Eight spin-polarized electrons in a two-dimensional parabolic dot

N = 8 spin-polarized electrons have H = Σ½(pᵢ² + rᵢ²) + ΣV(rᵢⱼ) on ℝ², in oscillator units, with V = 1/r for each of 28 pair distances r. The ratio of the oscillator length to the effective Bohr radius is thus 1. E is the ground-state energy.

Bounds are rounded outwards (lower ones down, upper ones up), and the constants in the tangent bound in the safe direction. Gaps come from the printed numbers.

Filling shells gives 1 × 1 + 2 × 2 + 3 × 3 + 2 × 4 = 22 for V = 0, of which 21 is internal. Keeping fractions x of the internal kinetic energy and y of the trap leaves 21√(xy).

Tangent: convexity in r² gives 1/r ≥ 3/(2 × 2.75) − r²/(2 × 2.75³). Over 28 pairs that uses 8 × 1/2.75³ ≤ 0.38468 of the trap, so E ≥ 1 + 21√0.61532 + 42/2.75, at least 32.74.

Pairs: give them 0.05 of the kinetic energy and 0.42 of the trap, as 0.1p²/8 + 0.42r²/16 + 1/r each. Its levels are certified to be at least 0.5947 in odd states. So E ≥ 1 + 21√(0.95 × 0.58) + 28 × 0.5947 ≥ 33.23. Giving them everything, as Hall and Post do, yields 29.83.

Onsager: centre a countercharge 8 on the centre of mass, ρ = 0, with surface density ∝ √(3.8² − ρ²). In the plane its potential is at least 6π(1 − ρ²/28.88)/3.8, and its self-energy is 19.2π/3.8. Spreading each electron on a sphere of radius 3.8/√24 costs at most √24/3.8. As field energy is positive, ΣV + 0.34352 × ½Σρᵢ² ≥ 1 × (23.810 − 10.314) up to rounding, so E ≥ 1 + 21√0.65648 + 13.496, at least 31.51.

From above, average the C(4, 2) determinants of least quanta at internal frequency Ω. By relative quanta q, with 1/r in units of √(πΩ/2):
q | pairs | ⟨1/r⟩ | product
1 | 259/16 | 1/2 | 8.094
3 | 77/8 | 3/8 | 3.609
5 | 35/16 | 5/16 | 0.684
The sum is 12.387, so the energy is 1 + 10.5(Ω + 1/Ω) + 15.525√Ω, and Ω = 0.73 gives E ≤ 36.32.

Relative to the shift 36.32 − 22, the gaps are 25% for the tangent, 22% for pairs and 34% for Onsager, so 33.23 ≤ E ≤ 36.32.

For other N:
N | free | tangent point | tangent bound | radius | Onsager | Ω | upper
4 | 8 | 2.35 | 10.65 | 3.55 | 9.68 | 0.8 | 11.40
7 | 18 | 2.65 | 26.31 | 3.7 | 25.01 | 0.74 | 28.99
9 | 26 | 2.85 | 39.49 | 3.85 | 38.41 | 0.72 | 44.07
16 | 61 | 3.3 | 100.23 | 4.3 | 102.89 | 0.67 | 115.18